Boundary terms in a cluster bound for the Hubbard model on the chain at n = 3/4

Spin-½ electrons move on an infinite one-dimensional lattice. The bonds are j–(j+1). Each site has two bonds.

  H = −Σ_bonds t T_ij + Σ_sites U d_i,

with T_ij = Σ_σ (c†_iσ c_jσ + h.c.), n_i = n_i↑ + n_i↓ and d_i = n_i↑ n_i↓. Here t = 1 and U = 16. There are n = 3/4 electrons per site, and e is the ground-state energy per site.

Take 6 consecutive sites, numbered 1 to 6. Which equalities between the means of equivalent operators raise its lower bound on e most, starting from equal weights?

Bounds are rounded outwards (lower ones down, upper ones up). Gaps and percentages come from the printed numbers.

Averaging a ground state over the lattice's symmetries keeps its energy and gives equivalent terms equal means. So if a cluster operator h has the same total coefficient, for each type of term, as one cell of H − μ Σ n_i, then e − 0.75μ = ⟨h⟩, which is at least the lowest level λ of h over all sectors of particle number and Sᶻ. Each bound has its own best μ, and a cluster's means refer to a mixture of the lowest states of h with the right density. The cluster has the bonds 12 23 34 45 56. Equal weights give
  h = −0.2(T_12 + T_23 + T_34 + T_45 + T_56) + (8/3)(d_1 + d_2 + d_3 + d_4 + d_5 + d_6) − μ[(1/6)(n_1 + n_2 + n_3 + n_4 + n_5 + n_6)],
and e ≥ −0.6173 at μ ≈ 1.15. The largest sector has 400 states. Some of the means that should agree are (uncertified)
  T_12 0.742, T_23 0.768, T_34 0.685;
  n_1 0.823, n_2 0.721, n_3 0.707.

Upper bounds come from trial states. Uncorrelated sites, filled at random so as to minimize just the on-site terms, have energy 0. A Hartree–Fock state (local spins up to 0.38, a net spin of 0.38 per site) gives e ≤ −0.4501. Matrix-product states of bond dimension 16, 40 and 100 give e ≤ −0.5610, −0.5636 and −0.5641. A gap is the distance from a lower bound to −0.5641, relative to the energy 0.5641 gained over the uncorrelated sites.

If operators F and G are equivalent in the lattice, a multiple of F − G may be added to h, and the best one forces ⟨F⟩ = ⟨G⟩. Below, operators are averaged over the permutations generated by (1 6)(2 5)(3 4). We write S_i for the spin at i, X_ij = Σ_σ (c†_iσ c_jσ + h.c.) n_i,−σ, Y_ij = Σ_σ (c†_iσ c_jσ + h.c.)(n_i,−σ − n_j,−σ)² and S_ij = ½ c†_i σ c_j + h.c. (σ being the Pauli matrices). For the five types of operator whose means disagree most, among simple ones on up to three orbitals, imposing just the most violated relation gives
  T_13 − T_24, with mean 0.225: e ≥ −0.6147;
  n_2 T_13 − n_3 T_24, with mean 0.220: e ≥ −0.6139;
  S_3·S_45 − S_1·S_23, with mean 0.192: e ≥ −0.6126;
  S_3·S_4 − S_1·S_2, with mean 0.175: e ≥ −0.6129;
  n_3 T_46 − n_1 T_24, with mean 0.157: e ≥ −0.6157.
Each step below makes such trials and keeps the best, reoptimizing all coefficients.
step | F | G | ⟨F⟩, ⟨G⟩ before | both after | lower bound | its rise as a share of the starting gap
1 | S_3·S_45 | S_1·S_23 | −0.144, −0.336 | −0.235 | −0.6126 | 8.8%
2 | n_1 | n_2 | 0.821, 0.709 | 0.762 | −0.6064 | 12%
3 | X_21 | X_12 | 0.168, 0.112 | 0.140 | −0.6035 | 5.5%
4 | n_2 n_3 n_5 | n_1 n_3 n_4 | 0.349, 0.303 | 0.343 | −0.6020 | 2.8%
5 | n_1 S_2·S_3 | n_2 S_3·S_4 | −0.110, −0.159 | −0.135 | −0.6008 | 2.3%
6 | n_2 T_13 | n_3 T_24 | 0.204, 0.172 | 0.185 | −0.6004 | 0.8%
7 | Y_34 | Y_12 | 0.276, 0.249 | 0.259 | −0.6002 | 0.4%
8 | X_15 | X_26 | −0.027, −0.044 | −0.035 | −0.5997 | 0.9%
9 | S_3·S_26 | S_2·S_15 | 0.065, 0.049 | 0.058 | −0.5995 | 0.4%

At step 3 the largest mismatch, 0.062 between S_2·S_3 and S_1·S_2, would have gained 0.0011, against 0.0029 for the one kept. Steps 1, 3, 4, 5, 6, 7, 8 and 9 bring in operators that h did not contain. Rounded to three decimals, the final certificate, at μ = 1.112, adds to h
  0.041(S_3·S_45 − S_1·S_23) + 0.241(n_1 − n_2) + 0.104(X_21 − X_12) + 0.104(n_2 n_3 n_5 − n_1 n_3 n_4) + 0.069(n_1 S_2·S_3 − n_2 S_3·S_4) + 0.029(n_2 T_13 − n_3 T_24) + 0.015(Y_34 − Y_12) + 0.058(X_15 − X_26) + 0.024(S_3·S_26 − S_2·S_15).
With 0, 1, 2, … electrons the lowest levels are about 0.00, −0.58, −1.09, −1.35, −1.433, −1.434, −1.35, 0.78, 3.05, 5.55, 8.05, 10.85, 13.78. The proved minimum gives e ≥ −1.4336 + 1.112 × 0.75 = −0.5996. A separate certificate, not shown, has less rounded coefficients, and its own minimum over all particle numbers gives −0.5995.

Optimizing the weights of H's terms imposes 6 relations and gives −0.5925. Whole families, with P_ij = c†_i↑ c†_i↓ c_j↓ c_j↑ + h.c. and R_kij = c†_k↑ c†_k↓ (c_i↓ c_j↑ + c_j↓ c_i↑) + h.c., add to that:
family | more relations | lower bound | share of that gap closed
+ X_ij | 10 | −0.5880 | 16%
+ n_i d_j | 10 | −0.5891 | 12%
+ S_k·S_ij | 14 | −0.5902 | 8.1%
+ d_k S_i·S_j | 14 | −0.5904 | 7.4%
+ R_kij | 14 | −0.5906 | 6.7%
+ d_k T_ij | 14 | −0.5914 | 3.9%
+ n_k T_ij | 14 | −0.5915 | 3.5%
+ n_k S_i·S_j | 14 | −0.5916 | 3.2%
+ T_ij | 2 | −0.5920 | 1.8%
+ S_i·S_j | 4 | −0.5921 | 1.4%
+ Y_ij | 4 | −0.5922 | 1.1%
+ n_k n_i n_j | 4 | −0.5924 | 0.4%
+ n_i n_j | 4 | −0.5924 | 0.4%
+ the families on up to two orbitals together | 42 | −0.5874 | 18%
+ the families on up to three orbitals together | 130 | −0.5856 | 24%
The first eight families' largest mismatches at the optimized weights are X_12 0.149 against X_21 0.113; n_1 d_2 0.002 against n_2 d_1 0.0003; S_2·S_14 −0.060 against S_3·S_14 −0.096; d_1 S_2·S_3 −0.00001 against d_3 S_1·S_2 −0.001; R_123 0.053 against R_312 0.034; d_3 T_12 0.004 against d_1 T_23 0.002; n_3 T_46 0.301 against n_1 T_24 0.241; n_1 S_2·S_4 −0.049 against n_3 S_4·S_6 −0.065.
The families P_ij and d_i d_j, with eight relations in all, gain next to nothing alone and have no row. The last row took 23 s from a warm start, and the nine chosen relations reach 56% of its gain over their starting point.

The gap 0.0215 of the best bound splits among the terms of H by the difference of their uncertified means:
term | coefficient per site | mean in the bound | in the best trial state | part of the gap
d_i | 16 | 0.00727 | 0.00675 | −0.008
T_ij | −1 | 0.70186 | 0.67209 | 0.030

Result: −0.5856 ≤ e ≤ −0.5641, a gap of 3.8%. The lower bound comes from adding the families on up to three orbitals together, by a separate certificate that is not shown. The best mean-field energy found, −0.4501, is too high by 0.1140 to 0.1355.